Ground-space overlaps and the gap of a qutrit chain with a matrix-product ground state

On an infinite chain with the states |0⟩, |1⟩, |2⟩, Ω has amplitudes ⋯A(s₁)A(s₂)⋯, where
A(0) = [[1,2], [1,1]]
A(1) = [[1,1], [2,1]]
A(2) = [[1,1], [1,2]]
In H = Σhᵢ, each h projects 2 adjacent sites on the kernel of their density matrix in Ω. Bound the bulk gap Δ.

All bounds are rounded outwards (lower ones down, upper ones up). Percentages come from the printed bounds.

The entries of A(s₁)A(s₂) give the 2-site states that occur in Ω:
(1,1): 3|00⟩ + 5|01⟩ + 3|02⟩ + 2|10⟩ + 3|11⟩ + 2|12⟩ + 2|20⟩ + 3|21⟩ + 2|22⟩
(1,2): 4|00⟩ + 3|01⟩ + 5|02⟩ + 3|10⟩ + 2|11⟩ + 3|12⟩ + 3|20⟩ + 2|21⟩ + 3|22⟩
(2,1): 2|00⟩ + 3|01⟩ + 2|02⟩ + 3|10⟩ + 4|11⟩ + 3|12⟩ + 3|20⟩ + 5|21⟩ + 3|22⟩
(2,2): 3|00⟩ + 2|01⟩ + 3|02⟩ + 5|10⟩ + 3|11⟩ + 4|12⟩ + 4|20⟩ + 3|21⟩ + 5|22⟩
They span 4 of 9 dimensions. Products of length 2 span all 2×2 matrices and 3 sites have exactly 4 zero-energy states. So on any longer stretch those differ only by their end indices, and Ω is the infinite chain's only one.

Lower bounds. Let εₘ be the least nonzero level of m consecutive terms with open ends. Terms more than 1 apart commute, so their products are ≥ 0, and ‖h‖ ≤ 1. Squaring the block and adding its translates, as Knabe did, then gives Δ ≥ (mεₘ − 1)/(m − 1). Gosset and Mozgunov's weights j(m + 1 − j) on the terms give (35/32)(ε₅ − 1/7) at m = 5. A semidefinite program also finds a γ for which H² − γH splits into positive m-term pieces and positive distant products, so Δ ≥ γ.
m | largest matrix | εₘ ≥ | Knabe | Gosset–Mozgunov | unknowns in the program | γ | seconds
2 | 27 | 0.4487 | none | none | 15 | 0.151 | 0.02
3 | 81 | 0.4231 | 0.134 | 0.170 | 276 | 0.39512 | 0.1
4 | 243 | 0.4144 | 0.2192 | 0.255 | 3003 | 0.395877 | 12
5 | 729 | 0.4090 | 0.261 | 0.291 | – | not run | 0.5

The transfer map E(X) = ΣA(s)XA(s)ᵀ is [[3,4,4,6], [4,4,5,5], [4,5,4,5], [6,5,5,6]] on X₁₁,X₁₂,X₂₁,X₂₂. From (x + 1)(x³ − 18x² − 19x + 24) = 0 its top eigenvalue is λ = 18.94, with left eigenvector L = [[1,1.041], [1.041,1.268]] and right R = [[1,1.041], [1.041,1.268]]. The next in modulus is −1.69, so the correlation length is 0.414.

Inner products of n-site ground states are entries of Eⁿ:
E²: [[77,78,78,94], [78,82,81,99], [78,81,82,99], [94,99,99,122]]
E³: [[1419,1480,1480,1806], [1480,1540,1541,1877], [1480,1541,1540,1877], [1806,1877,1877,2286]]
E⁴: [[26933,28026,28026,34150], [28026,29170,29169,35547], [28026,29169,29170,35547], [34150,35547,35547,43322]]
They fix δ = ‖G_XY G_YZ − G_XYZ‖, where G projects on the zero-energy states of adjacent stretches X, Y, Z. Following Fannes, Nachtergaele and Werner, cover the chain by blocks XY of m terms, s = |X| = |Z| sites apart. Each is at least εₘ(1 − G), and those projectors add up to an operator with gap at least 1 − 2δ. Averaging over the s placements gives Δ ≥ (s/m)εₘ(1 − 2δ):
2+1+2 sites: δ ≤ 0.476, Δ ≥ (2/2)·0.4487·0.048 ≥ 0.0215
2+2+2 sites: δ ≤ 0.0659, Δ ≥ (2/3)·0.4231·0.8682 ≥ 0.244
3+2+3 sites: δ ≤ 0.0637, Δ ≥ (3/4)·0.4144·0.8726 ≥ 0.271
3+3+3 sites: δ ≤ 0.00687, Δ ≥ (3/5)·0.4090·0.98626 ≥ 0.242
Nachtergaele's martingale method instead sorts an excitation by the leftmost site Z at which it leaves the ground space. If YZ has n sites and m terms, X is infinite and δ√n < 1, then Δ ≥ εₘ(1 − δ√n)²/m:
∞+2+1 sites: δ ≤ 0.067, δ√3 ≤ 0.117, Δ ≥ 0.4487·0.883²/2 ≥ 0.174
∞+3+1 sites: δ ≤ 0.00725, δ√4 ≤ 0.015, Δ ≥ 0.4231·0.985²/3 ≥ 0.136
∞+4+1 sites: δ ≤ 0.00071, δ√5 ≤ 0.002, Δ ≥ 0.4144·0.998²/4 ≥ 0.103
∞+5+1 sites: δ ≤ 0.000067, δ√6 ≤ 0.001, Δ ≥ 0.4090·0.999²/5 ≥ 0.0816

One site has density matrix [[0.3275,0.3255,0.3349], [0.3255,0.3275,0.3349], [0.3349,0.3349,0.3450]]. A single mode Σₓe^(ikx)(Oₓ − ⟨O⟩)Ω is orthogonal to Ω, so Δ is at most its energy f/S, where f and S are the Fourier sums over all x of ⟨O₀†HOₓ⟩ and of the connected Cₓ = ⟨O₀†Oₓ⟩. Cₓ and S come from unrounded values. Leaving out each O that repeats a bound:
O | ⟨O⟩ | C₀, C₁, C₂ | f | k | S | Δ ≤
|0⟩⟨0| | 0.328 | 0.220, −0.00759, 0.000668 | 0.1758 + 0.01548 cos k | π | 0.2369 | 0.677
|0⟩⟨1| | 0.325 | 0.222, 0.0103, −0.000490 | 0.1864 + 0.03493 cos k | π | 0.2000 | 0.758
|0⟩⟨2| | 0.335 | 0.233, −0.00226, 0.000160 | 0.191 + 0.0142 cos k | π | 0.238 | 0.743
|2⟩⟨0| | 0.335 | 0.215, −0.00226, 0.000160 | 0.294 + 0.00503 cos k | π | 0.220 | 1.32
|2⟩⟨2| | 0.345 | 0.226, 0.00503, −0.000438 | 0.306 + 0.0261 cos k | π | 0.215 | 1.31
Optimizing a plane wave of one tensor that replaces the A's on 1, 2, 3, 4, 5 sites (8, 24, 72, 216, 648 parameters, 2 s) gives Δ ≤ 0.423, 0.39604, 0.395888, 0.395886, 0.395886 at k = π.

So 0.395877 ≤ Δ ≤ 0.395886, a width of 0.0023% of the upper bound. Overlapping blocks reach 68% of the upper bound, and the martingale method 44%.